A ground-state bootstrap for a spin-½ chain of period two with XXZ, ZIZ and YY terms

Each cell n ∈ ℤ has two spins ½, with Pauli matrices (Xₙ, Yₙ, Zₙ) and (X′ₙ, Y′ₙ, Z′ₙ), and

H = Σₙ [X′ₙXₙ₊₁Z′ₙ₊₁ + Z′ₙZ′ₙ₊₁ + Y′ₙYₙ₊₁].

Without a trial state, bound ⟨Z′ₙZ′ₙ₊₁⟩ and the energy per cell, e, in every translation-invariant ground state.

Bounds are rounded outwards (lower ones down, upper ones up). Widths and percentages come from the printed bounds.

A ground state is stationary and no local operator A can lower its energy, so ⟨[H, A]⟩ = 0 and ⟨A†[H, A]⟩ ≥ 0. For example,

[H, Xₙ] = 2i(−Y′ₙ₋₁Zₙ),
[H, Zₙ] = 2i(Y′ₙ₋₁Xₙ − X′ₙ₋₁YₙZ′ₙ),
[H, X′ₙ] = 2i(−Z′ₙYₙ₊₁ + Z′ₙ₋₁Y′ₙ + Y′ₙZ′ₙ₊₁ + X′ₙ₋₁XₙY′ₙ),
[H, Z′ₙ] = 2i(X′ₙYₙ₊₁ − Y′ₙXₙ₊₁Z′ₙ₊₁).

A semidefinite program over locally translation-invariant density matrices on five spins (ordered 1, 1′, 2, …) gives only ⟨Z′ₙZ′ₙ₊₁⟩ ≥ −1. Each line adds one equation, or the real part of one inequality, rescaled and with its strings translated to the origin. It was picked for its gain and brevity, from up to 12 violated ones tried at that step. Its value at the previous optimum and the program's new bound follow. Any last steps that gained almost nothing are left out.
- A = 2X₂ + iY₂ + iY′₁Z₂: ⟨Z₁ − 5Y′₁Y₂ − Z′₁Z′₂ − X′₁X₂Z′₂ + Z′₁X′₂X₃ + X′₁X₂X′₂X₃⟩ ≥ 4 (was 1.00), and now ⟨Z′ₙZ′ₙ₊₁⟩ ≥ −0.879.
- A = Y′₁X₂: ⟨Z₁ − Z′₁Z′₂ + X′₁X₂Z′₂ + Z′₁X′₂X₃ + X′₁X₂X′₂X₃⟩ = 0 (was 1.83), and now ⟨Z′ₙZ′ₙ₊₁⟩ ≥ −0.646.
- A = Z₁Y′₁X₂: ⟨Z₁Z₂ − Z₁Z′₁Z′₂ + Z₁X′₁X₂Z′₂ − Y′₁X₂Y′₂X₃ + Z′₁Z₂X′₂X₃⟩ = 0 (was 0.43), and now ⟨Z′ₙZ′ₙ₊₁⟩ ≥ −0.638.
- A = X′₁ + 2Z′₁X₂ + 2iZ′₁Y₂: ⟨2Z₁ − 5Y′₁Y₂ − 3X′₁X₂Z′₂ + 2Z′₁X′₂X₃ + 2X′₁X₂X′₂X₃⟩ ≥ 4 (was 3.73), and now ⟨Z′ₙZ′ₙ₊₁⟩ ≥ −0.634.

Starting afresh from ⟨Z′ₙZ′ₙ₊₁⟩ ≤ 1:
- A = X′₁ + iZ′₁Y₂: ⟨2Y′₁Y₂ + 2Z′₁Z′₂ + X′₁X₂Z′₂⟩ ≤ −2 (was 2.00), and now ⟨Z′ₙZ′ₙ₊₁⟩ ≤ 0.112.
- A = Z₁Y′₁X₂: ⟨Z₁Z₂ − Z₁Z′₁Z′₂ + Z₁X′₁X₂Z′₂ − Y′₁X₂Y′₂X₃ + Z′₁Z₂X′₂X₃⟩ = 0 (was 0.10), and still ⟨Z′ₙZ′ₙ₊₁⟩ ≤ 0.112.
- A = Y′₁X₂: ⟨Z₁ − Z′₁Z′₂ + X′₁X₂Z′₂ + Z′₁X′₂X₃ + X′₁X₂X′₂X₃⟩ = 0 (was −0.53), and now ⟨Z′ₙZ′ₙ₊₁⟩ ≤ 0.105.

Starting afresh from e ≤ 1.733:
- A = Z′₁ − iX′₁Y₂: ⟨2Y′₁Y₂ + 2Z′₁Z′₂ + 3X′₁X₂Z′₂ − 2Z′₁Z₂Z′₂⟩ ≤ −2 (was 5.24), and now e ≤ 0.119.
- A = X′₁ + iZ′₁Y₂: ⟨2Y′₁Y₂ + 2Z′₁Z′₂ + X′₁X₂Z′₂⟩ ≤ −2 (was 0.68), and now e ≤ −0.759.
- A = Y₁: ⟨X′₁X₂Z′₂⟩ ≤ 0 (was 0.48), and now e ≤ −0.999.

The state may be averaged over complex conjugation and over the Pauli strings that commute with H, which settles many equations. With the remaining ones that fit the window (for single strings A within it), and the inequalities of all A on k adjacent spins, the bounds are as follows. Widths are those of e, relative to the estimate |e| ≈ 1.7237 from the trial state below.

spins | k | equations | ⟨Z′ₙZ′ₙ₊₁⟩ | e | width / |e| | time
4 | 1 | 0 | −1 to 0.708 | −2.237 to 0.001 | 130% | 0.09 s
5 | 2 | 2 | −0.602 to 0.092 | −1.733 to −0.999 | 43% | 0.2 s
6 | 3 | 6 | −0.598 to −0.094 | −1.725 to −1.346 | 22% | 0.4 s
7 | 4 | 24 | −0.59697 to −0.291 | −1.724 to −1.531 | 11% | 4 s

A matrix-product state of bond dimension 8 has ⟨Z′ₙZ′ₙ₊₁⟩ = −0.59696 and proves e ≤ −1.7237. On seven spins:

conditions | ⟨Z′ₙZ′ₙ₊₁⟩
equations only | −1 to 1
equations, k = 1 | −1 to 0.384
equations, k = 2 | −0.599 to −0.089
equations, k = 3 | −0.598 to −0.174
equations, k = 4 | −0.59697 to −0.291
e ≤ −1.7237 only | −0.607 to −0.586
equations, k = 4, e ≤ −1.7237 | −0.59697 to −0.59691

The interval from commutators, of width 0.30597, is 15 times wider than the one from the trial energy, of width 0.021. Without a trial state, the best bounds are −0.59697 ≤ ⟨Z′ₙZ′ₙ₊₁⟩ ≤ −0.291 and −1.724 ≤ e ≤ −1.531. They come from the first table's row for seven spins. The programs' certificates are not printed.